Weighted cluster bounds for the spinless t–V model on the stacked square-octagon lattice at n = 1/2

Spinless fermions move on an infinite three-dimensional lattice with sites A, B, C and D in each cell. Each cell's bonds, with the far end's cell offset in brackets, are of three types:
  α (in squares): A–B, A–D, B–C, C–D, with t = 1, V = 3
  β (between squares): A–C(1,0,0), B–D(0,1,0), with t = 1, V = 3
  γ (between layers): A–A(0,0,1), B–B(0,0,1), C–C(0,0,1), D–D(0,0,1), with t = 0.25, V = 0.75
Each site has five bonds.

  H = Σ_bonds [−t T_ij + V q_i q_j],

with T_ij = c†_i c_j + h.c. and q_i = n_i − ½. There are n = 1/2 fermions per site, or 2 per cell, and e is the ground-state energy per site. How well do clusters of 2 to 14 sites bound e from below?

Bounds are rounded outwards (lower ones down, upper ones up). Unless stated otherwise, gaps and percentages come from the printed numbers.

Single bonds. First write H as a sum of two-site operators h.
  α, 4 per cell: h = −T_12 + 3 q_1 q_2. With N = 0 to 2 fermions the lowest levels are 0.75, −1.75 and 0.75.
  β, 2 per cell: the same h as α.
  γ, 4 per cell: h = −0.25 T_12 + 0.75 q_1 q_2. The levels are 0.1875, −0.4375 and 0.1875.
The minima add, so e ≥ [4 × (−1.75) + 2 × (−1.75) + 4 × (−0.4375)]/4 = −3.0625.

Upper bounds come from trial states. Uncorrelated sites, filled at random, have energy 0. A Hartree–Fock state in a doubled cell (densities that differ by up to 0.91 on equivalent sites) gives e ≤ −1.5056. Separate rods holding 11/20 of the bonds, in matrix-product states of bond dimension 50, give e ≤ −1.2623. A gap is the distance from a lower bound to −1.5056, relative to the energy 1.5056 gained over the uncorrelated sites.

Anderson's clusters. Averaging a ground state over the lattice's symmetries keeps its energy and gives equivalent terms equal means. All sites are equivalent. So if a cluster operator h has the same total coefficient, for each type of term, as one cell of H, then 4e = ⟨h⟩, which is at least the lowest level λ of h over all sectors of particle number. Particle–hole symmetry makes a chemical potential unnecessary. A cluster's means refer to the lowest state of h, or to a mixture if there are several. Several clusters (I, II, …) may share h, and then their λ add. In equal sharing, each of them counts once for every symmetric copy that it has per cell. The table gives the lower bound on e when each total is shared equally, and when the shares are optimized. Sites are named by position, so B100 is site B of cell (1,0,0).
row | sites | shape | bonds | largest sector | equal weights | optimized | gap | seconds
(a) | A000 B000 D010; A000 B000 A001 | path; path | 1α 1β; 1α 1γ | 3 | −2.2255 | −2.0865 | 39% | <0.1
(b) | A000 B000 A001 C100 | star | 1α 1β 1γ | 6 | −1.9875 | −1.9875 | 32% | <0.1
(c) | A000 B000 A001 B001 D010 | 4-ring, one dangling site | 2α 1β 2γ | 10 | −2.0744 | −1.9458 | 29% | <0.1
(d) | A000 B000 C000 B001 D010 | star | 2α 1β 1γ | 10 | −1.6721 | −1.6721 | 11% | <0.1
(e) | A000 B000 C000 D000 A001 C100 | 4-ring, two dangling sites | 4α 1β 1γ | 20 | −1.7378 | −1.6267 | 8.0% | <0.1
(f) | A000 A001 B001 D001 A002 C101 | star | 2α 1β 2γ | 20 | −1.6611 | −1.6611 | 10% | <0.1
(g) | A000 B000 C000 D000 A001 B001 D010 | two 4-rings, one dangling site | 5α 1β 2γ | 35 | −1.8408 | −1.6135 | 7.2% | 0.2
(h) | A000 A001 B001 C001 D001 A002 C101 | 4-ring, three dangling sites | 4α 1β 2γ | 35 | −1.7201 | −1.6144 | 7.2% | <0.1
(i) | A000 B000 C000 D000 A001 B001 C001 D010 | three 4-rings, one dangling site | 6α 1β 3γ | 70 | −1.8792 | −1.6112 | 7.0% | 0.1
(j) | A000 B000 A001 B001 C001 D001 A002 C101 | two 4-rings, two dangling sites | 5α 1β 3γ | 70 | −1.8419 | −1.6043 | 6.6% | 0.3
(k) | A000 B000 C000 D000 A001 B001 C001 D001 D010 | six 4-rings, one dangling site | 8α 1β 4γ | 126 | −1.8246 | −1.6078 | 6.8% | 0.3
(l) | A000 B000 A001 B001 C001 D001 A002 B002 D011 | three 4-rings, one dangling site | 6α 1β 4γ | 126 | −1.9448 | −1.6023 | 6.4% | 0.5
(m) | A000 B000 C000 D000 A001 B001 C001 D001 D010 D011 | seven 4-rings | 8α 2β 5γ | 252 | −1.7181 | −1.5629 | 3.8% | 0.4
(n) | A000 B000 A001 B001 C001 D001 A002 B002 D011 C101 | three 4-rings, two dangling sites | 6α 2β 4γ | 252 | −1.8926 | −1.5592 | 3.6% | 0.5
(o) | A000 B000 C000 D000 A001 B001 C001 D001 A010 B010 C010 D010 | seven 4-rings | 12α 1β 4γ | 924 | −1.7882 | −1.5792 | 4.9% | 2
(p) | A000 B000 C000 A001 B001 C001 D001 A002 B002 C002 D011 C101 | five 4-rings, two dangling sites | 8α 2β 6γ | 924 | −1.8003 | −1.5573 | 3.4% | 2
(q) | A000 B000 C000 D000 A001 B001 C001 D001 A010 B010 C010 D010 A011 D011 | nine 4-rings | 13α 2β 6γ | 3432 | −1.6986 | −1.5409 | 2.3% | 13
(r) | A011 A012 B101 B110 C110 D110 A111 B111 C111 D111 B112 C112 D112 D121 | six 4-rings, two dangling sites | 8α 4β 7γ | 3432 | −1.6559 | −1.5345 | 1.9% | 8
With equal weights (c), (e), (g), (h), (i), (j), (k), (l), (m), (n), (o), (p) and (q) each lose to some smaller cluster. Optimized, (e) with 6 sites beats every equal-weight row. At equal size, optimized (d) beats (c), (j) beats (i), (l) beats (k), (n) beats (m), (p) beats (o) and (r) beats (q) despite having fewer bonds.

Number the sites as listed, from 1. Row (a) has bonds α 12, β 23 in I and α 12, γ 13 in II. Its optimized weights round to
  h on I = −2.67 T_12 − 2 T_23 + 8 q_1 q_2 + 6 q_2 q_3.
  h on II = −1.33 T_12 − T_13 + 4 q_1 q_2 + 3 q_1 q_3.
With 0, 1, 2, … fermions the lowest levels are about 3.50, −5.566, −5.566, 3.50 on I; 1.75, −2.779, −2.779, 1.75 on II. The proved minima give e ≥ [−5.5665 − 2.7795]/4 = −2.0865.

Row (c) has bonds α 12 34, β 25, γ 13 24. Its optimized weights round to
  h = −3.48 T_12 − 0.52 T_34 − 2 T_25 − 0.35 T_13 − 0.65 T_24 + 12.25 q_1 q_2 − 0.25 q_3 q_4 + 6 q_2 q_5 − 0.59 q_1 q_3 + 3.59 q_2 q_4.
The levels are about 5.25, −7.789, −7.783, −7.783, −7.789, 5.25. The proved minimum gives e ≥ −7.7886/4 ≥ −1.9472. A separate certificate, not shown, has less rounded coefficients, and its own minimum over all particle numbers gives −1.9458.

Row (e) has bonds α 12 14 23 34, β 16, γ 15. Its optimized weights round to
  h = −3.05(T_12 + T_14)/2 − 0.95(T_23 + T_34)/2 − 2 T_16 − T_15 + 12.34(q_1 q_2 + q_1 q_4)/2 − 0.34(q_2 q_3 + q_3 q_4)/2 + 6 q_1 q_6 + 3 q_1 q_5.
The levels are about 5.25, −6.508, −6.507, −5.51, −6.507, −6.508, 5.25. The proved minimum gives e ≥ −6.5077/4 ≥ −1.6270. A separate certificate with less rounded coefficients gives −1.6267.

Row (l) has bonds α 12 34 36 45 56 78, β 49, γ 13 24 37 48. In its certificate, h is the sum over rows of the coefficient times the average of the operators.
operators | equal share | mean at equal shares (uncertified) | optimized coefficient, rounded
T_ij on α bonds, total −4:
  T_12, T_78 | 1/3 | 0.93 | −0.21
  T_34 | 1/6 | 0.12 | −1.43
  T_36 | 1/6 | 0.51 | −0.53
  T_45 | 1/6 | 0.13 | −1.37
  T_56 | 1/6 | 0.58 | −0.46
T_ij on γ bonds, total −1:
  T_13, T_37 | 1/2 | 0.12 | −0.15
  T_24, T_48 | 1/2 | 0.04 | −0.85
q_i q_j on α bonds, total 12:
  q_1 q_2, q_7 q_8 | 1/3 | −0.25 | −1.04
  q_3 q_4 | 1/6 | −0.09 | 6.93
  q_3 q_6 | 1/6 | −0.19 | −0.01
  q_4 q_5 | 1/6 | −0.09 | 6.4
  q_5 q_6 | 1/6 | −0.20 | −0.28
q_i q_j on γ bonds, total 3:
  q_1 q_3, q_3 q_7 | 1/2 | −0.08 | 1.1
  q_2 q_4, q_4 q_8 | 1/2 | −0.05 | 1.9
The terms that leave no choice add −2 T_49 + 6 q_4 q_9.
The levels are about 5.25, −6.35, −6.411, −6.410, −6.409, −6.409, −6.410, −6.411, −6.35, 5.25. The proved minimum gives e ≥ −6.4109/4 ≥ −1.6028. A separate certificate with less rounded coefficients gives −1.6023. Equal weights let ⟨T_12⟩ exceed ⟨T_34⟩ by 0.81, and the optimum brings both to about 0.29.

Reweighting (l) gains 0.3425, or 78% of its gap at equal weights. By the unrounded bounds of separate runs, reweighting only q_i q_j gives 60% of that gain and only T_ij gives 58%.

The gap 0.0967 of (l) splits among the terms of H by the difference of their uncertified means:
term | coefficient per site | mean in the bound | in the best trial state | part of the gap
T_ij on α bonds | −1 | 0.292 | 0.232 | 0.060
T_ij on β bonds | −0.5 | 0.456 | 0.243 | 0.107
T_ij on γ bonds | −0.25 | 0.079 | 0.043 | 0.009
q_i q_j on α bonds | 3 | −0.198 | −0.219 | −0.063
q_i q_j on β bonds | 1.5 | −0.223 | −0.220 | 0.005
q_i q_j on γ bonds | 0.75 | −0.178 | −0.206 | −0.021

Result: −1.5345 ≤ e ≤ −1.5056, a gap of 1.9%. The lower bound comes from row (r), by a separate certificate that is not shown.